Extinction rate of a population with threshold infection, death by isolation and triplet annihilation

Each site of an infinite chain is empty (0) or holds a particle (1). Strings of adjacent sites change as follows:
1 → 0 at rate 1
100 → 110, 001 → 011 and 101 → 111 at rate 1 each
010 → 000 at rate 0.75
111 → 000 at rate 1
Bound the gap α above the empty state: the supremum of the rates at which the mean particle number decays exponentially from every finite start.

Bounds are rounded outwards (lower ones down, upper ones up). The percentage width comes from the printed bounds.

Let [w] count the occurrences of a pattern w, with * for any site, and let a prime denote the expected rate of change. Empty sites can be eliminated, as in [10] = [1] − [11]. Then
[1]′ = 0.25[1] − 0.5[11] − [1*1] − 2.75[111]
[11]′ = 2[1] − 4[11] − 2[111] − 2[1111]
[1*1]′ = 2[11] − 3.5[1*1] − 1.5[111] + 2[1**1] − 1.25[1*11] − 1.25[11*1] − 1.5[1111] − [1*111] − [111*1]
[111]′ = 2[11] + [1*1] − 7[111] − 2[1111] − 2[11111]

Lower bounds. These equations need not close. It is enough to find a combination F, at least a multiple of the particle number, with F′ ≤ −γF in every finite configuration; then α ≥ γ.
- F = [1] has F′ = 0.25[1] − 0.5[11] − [1*1] − 2.75[111]. On the configurations 1, 11, 101, 111, 1001, 1011, 1101, 1111, −F′/F is −0.25, 0, 0.25, 1.33, −0.25, 0.25, 0.25, 2.00. In general −F′ + 0.25F = 0.5[11] + [101] + 3.75[111] ≥ 0, which does not show decay.
- F = 2[1] − [11] = [1] + [01] has F′ = −1.5[1] + 3[11] − 2[1*1] − 3.5[111] + 2[1111]. On the configurations 1, 11, 101, 111, 1001, 1011, 1101, 1111, −F′/F is 0.75, 0, 1.25, 1.00, 0.75, 0.70, 0.70, 1.20. In general −F′ = 1.5[010] + 2[101] + 2[111] + 2[0111] ≥ 0, which does not show decay.
- F = 100[1] − 30[11] − 31[1*1] + 2[111] = 41[1] + 28[01] + 31[001] + 29[011] has F′ = −35[1] + 12[11] + 10.5[1*1] − 182.5[111] − 62[1**1] + 38.75[1*11] + 38.75[11*1] + 102.5[1111] + 31[1*111] + 31[111*1] − 4[11111]. On the configurations 1, 11, 101, 111, 1001, 1011, 1101, 1111, −F′/F is 0.35, 0.34, 0.35, 1.20, 0.66, 0.44, 0.44, 1.31. In general −F′ − 0.34F = 0.1[1] + 0.94[101] + 4.96[111] + 0.9[0010] + 137.25[0111] + 62[1001] + 22.35[1011] + 31[00111] + 23.25[01101] + 58[01111] + 7.75[11100] ≥ 0, so α ≥ 0.34.

Upper bounds. Ending the process once its particles span more than 3 sites only speeds the decay. The shapes 1, 11, 101, 111 then have the generator G = [[−3.75,2,0,0], [2,−4,0,2], [3.5,0,−6.5,1], [0,2,1,−6]]. The vector f = (29, 36, 23, 20) has −Gf = (36.75, 46, 28, 25) ≤ 1.28f, so α ≤ 1.28. Widths 2, 4, 6, 9, 12 with f optimized give 1.88, 0.956, 0.749, 0.679, 0.6648 (the last in 4 s).

An F with F′ ≥ −γF likewise gives α ≤ γ. Linear programs over the patterns up to each length, verified in integers, give:
length | α ≥ | α ≤ | seconds
1 | fails (≈ −0.25) | 4.00 | 0.2
2 | none | 1.80 | 0.2
3 | 0.349 | 1.25 | 0.2
4 | 0.631 | 0.858 | 0.2
5 | 0.653 | 0.767 | 0.3
6 | 0.6593 | 0.714 | 0.7
8 | 0.6613 | 0.678 | 12

So 0.6613 ≤ α ≤ 0.6648, a width of 0.53% of the upper bound. Of the lengths tried, 3 is the first to prove exponential extinction.